A lower bound from overlapping impurity models for a hexagonal prism in the Hubbard model

The 12 sites have one orbital each, and the 18 bonds are 1–2–3–4–5–6, 7–8–9–10–11–12, 1–6, 1–7, 2–8, 3–9, 4–10, 5–11, 6–12 and 7–12. The Hamiltonian is H = −t Σ hᵢⱼ + U Σ nᵢ↑nᵢ↓, where hᵢⱼ = Σσ (c†ᵢσ cⱼσ + h.c.) hops along a bond. Here t = 1 and U = 2, so energies are in units of t.

We bound E₀, the lowest energy of this finite lattice model with 10 electrons, by writing H as small impurity models plus free electrons.

Bounds are rounded outwards (lower ones down, upper ones up). Gaps and their percentages come from the printed numbers.

The one-electron levels are ±3, ±2 (twice), ±1 and 0 (four times), so 10 free electrons leave an open shell, with two in the four orbitals at 0. The best determinant found, which breaks spin symmetry with |n↑ − n↓| up to 0.46, gives −12.153 and a Lanczos vector of spin 0 over 627,264 determinants gives E₀ ≤ −12.696. The difference, 0.543, serves as the correlation energy.

Let P be the spin-summed density matrix of free electrons at a temperature τ. For τ = 0.5, the best of seven tried for single sites, the chemical potential is −0.40 and the occupations, each rounded from its full value, are 1.99, 1.92 (×2), 1.54, 0.62 (×4), 0.11, 0.02 (×2) and under 0.01. In P, site i is tied to just one other orbital, its bath fᵢ ∝ Σ Pᵢⱼcⱼ over j ≠ i. Since 2n↑n↓ = (n − 1)² + (n − 1), we take from H, for each site, the two-orbital piece (nᵢ − 1)² − vΣσ(c†ᵢσfᵢσ + h.c.) + a(nᵢ − 1) + b(Σσ f†ᵢσfᵢσ − 1), with fᵢ normalized. What remains has no interaction, and the lowest energies of all the parts add up to a lower bound, although the fᵢ overlap. A piece's lowest energy is taken over all electron numbers. Below, fᵢ is row i of 100P, rounded and without its smallest entries, for the first of the equivalent sites; v, a and b are tuned; and the slack is the piece's mean in the symmetry-averaged trial state less its bound.

sites | fᵢ ∝ | v | a | b | energy ≥ | slack
1, 2, 3, 4, 5, 6, 7, 8, 9, 10, 11, 12 | 44c₂ + 44c₆ + 36c₇ − 11c₉ − 11c₁₁ + 9c₈ − 9c₁₀ + 9c₁₂ + 4c₃ + 4c₅ − 3c₄ | 0.32 | 0.23 | −0.29 | −0.3547 | 0.129

The 12 pieces add up to at least −4.2564. H's one-body matrix less theirs has eigenvalues e = −1.5608, −0.7199 (twice), −0.3919 (four times), −0.3867, 0.4234, 1.4174 (twice) and 2.4170, and the remainder is Σ e(n − 1) over those orbitals, plus (U/2)(10 − 12) = −2. With 10 electrons Σ e(n − 1) is at least −8.290, so E₀ ≥ −2 − 8.29 − 4.2564 = −14.5464. The 12 pieces' slacks add up to 1.548, which is 84% of the 1.8504 between this and the upper bound.

With P unrounded, τ sets how far the baths reach. A piece can also be a bond with its baths (orthogonalized to it and each other), any one-body terms and tuned shares of U. Each bound is found and verified in about 0.05 s for sites and 0.3 s for bonds, and gaps are shares of the correlation energy.

τ | neighbours' share of Σ Pᵢⱼ², i ≠ j | E₀ ≥ from 12 sites | gap | E₀ ≥ from 18 bonds | gap
0.1 | 85% | −14.672 | 364% | −13.867 | 216%
0.2 | 85% | −14.654 | 361% | −13.867 | 216%
0.3 | 87% | −14.594 | 350% | −13.868 | 216%
0.5 | 91% | −14.566 | 344% | −13.884 | 219%
0.7 | 94% | −14.758 | 380% | −13.919 | 225%
1 | 97% | −14.936 | 413% | −13.961 | 233%
2 | 99% | −14.960 | 417% | −13.918 | 225%

At τ = 0.1, the 36 connected triples with their baths (up to six orbitals, 7.8 s) give E₀ ≥ −13.650, a gap of 176%. Without baths, the bounds and gaps are −16.001 (609%) for sites, −15.637 (542%) for bonds, −15.269 (474%) for triples and −14.634 (357%) for connected sets of four. At best, −13.650 ≤ E₀ ≤ −12.696. At other U, the best of those temperatures give:

U | best determinant | E₀ ≤ | τ | E₀ ≥ from sites | gap | τ | E₀ ≥ from bonds | gap
0.5 | −15.0081 | −15.0469 | 0.1 | −15.4989 | 1165% | 0.1 | −15.3261 | 720%
1 | −14.033 | −14.183 | 0.1 | −15.079 | 597% | 0.1 | −14.754 | 381%
4 | −9.004 | −10.520 | 0.7 | −13.823 | 218% | 1 | −12.300 | 117%
8 | −6.292 | −8.209 | 2 | −12.629 | 231% | 1 | −10.552 | 122%